Three proposed lower bounds for masses 5, 1 and 1 and charges −1, −1/2 and 3

In the 3D continuum (ħ = 1), three particles with masses 5, 1 and 1 and charges −1, −1/2 and 3 have
H = p₁²/10 + p₂²/2 + p₃²/2 + 1/(2r₁₂) − 3/r₁₃ − 3/(2r₂₃).
E is the bottom of the spectrum at zero total momentum, with no exchange symmetry imposed.
Test these claims.
(a) p₃² = (p₁ + p₂)² ≤ 2p₁² + 2p₂² decouples the particles, with masses 5/11 and 1/3. Dropping the repulsion, E ≥ −(5/11)·3²/2 − (1/3)·(3/2)²/2.
(b) Give each attracted particle half of p₃²/2, for reduced masses 10/7 and 2/3, and drop the repulsion: E ≥ −(10/7)·3²/2 − (2/3)·(3/2)²/2.
(c) With reduced masses the bare state is exp(−5r₁₃/2 − 3r₂₃/4), where ⟨r₁₂⟩ ≤ 2.112. Bazley's projection gives E ≥ −69/16 + min((1/2)/2.112, 27/64).

Final and intermediate bounds are rounded outwards (lower ones down, upper ones up), with their coefficients rounded in the safe direction and the masses around a fixed centre up. Gaps come from the printed bounds.

1. A trial state. Any state's mean energy bounds E from above. Put r₁₂ = x + y, r₁₃ = x + z, r₂₃ = y + z, with volume r₁₂r₁₃r₂₃ dx dy dz. For the weight exp(−αx − βy − γz), let Π = αβγ. In units of 1/Π³, the overlap (the integral of 1) is 2(α + β + γ)(αβ + αγ + βγ) − 4Π, and the integral of 1/r₁₂ is 2α²β² + (α + β + γ)Π. By parts, ψ = e^(−F) has ⟨p²⟩ = ⟨∇²F⟩/2. Take ψ = exp(−r₁₂ − 5r₁₃ − r₂₃/2).
ψ² has (α, β, γ) = (12, 3, 11), Π = 396 and overlap 2·26·201 − 4·396 = 8868. 1/r₁₂ gives 2·36² + 10296 = 12888, 1/r₁₃ gives 2·132² + 10296 = 45144 and 1/r₂₃ gives 2·33² + 10296 = 12474.
Then p₁² gives 12888 + 5·45144 = 238608, p₂² gives 12888 + (1/2)·12474 = 19125 and p₃² gives 5·45144 + (1/2)·12474 = 231957. The kinetic energy is 0.1·238608 + (1/2)·19125 + (1/2)·231957 = 149401.8 and the net attraction is −(1/2)·12888 + 3·45144 + (3/2)·12474 = 147699.
Multiplying the exponents by λ gives ⟨H⟩ ≤ 16.8473λ² − 16.6552λ. At λ ≈ 0.4943, E ≤ −16.6552²/(4·16.8473) ≤ −4.1163.

2. A bound that holds. Since p₃² = (p₁ + p₂)² = 3p₁²/8 − 0.6p₂² + 1.6((5/8)p₁ + p₂)², the kinetic energy is at least that of masses 1.74 and 5/2 around a fixed centre. Without 1/(2r₁₂) the ground state is exp(−5.22r₁₃ − 15r₂₃/4), at −7.83 − 45/16 = −10.6425, and the next level is 135/64 higher. The bare ground state has ⟨r₁₂⟩ = 3/10.44 + 3/(15/2) − (3·5.22² + 7·5.22·(15/4) + 3·(15/4)²)/(2·8.97³) ≤ 0.5066, so by Cauchy–Schwarz 1/(2r₁₂) is at least (1/2)/0.5066 times its projector. That lifts this one state and leaves the next level where it is.
E ≥ −10.6425 + min((1/2)/0.5066, 135/64) ≥ −9.6556.

3. The claims.
(a) comes to −2.4205 (rounded down), and is false: the trial state lies at least 1.6958 below it. That raises the kinetic energy, where a lower bound has to lower it.
(b) comes to −7.1786 (rounded down), and is sound. The two atoms don't commute, but a sum of operators is at least the sum of their minima.
(c) comes to −4.0758 (rounded down), and is false: the trial state lies at least 0.0405 below it. That state isn't an eigenfunction without repulsion. The term p₁·p₂ takes both signs, and a correlated state can make it negative.

Result: −7.1786 ≤ E ≤ −4.1163. Relative to the trial state's total binding, 4.1163, the gaps are 135% (Bazley) and 74.4% (claim (b)).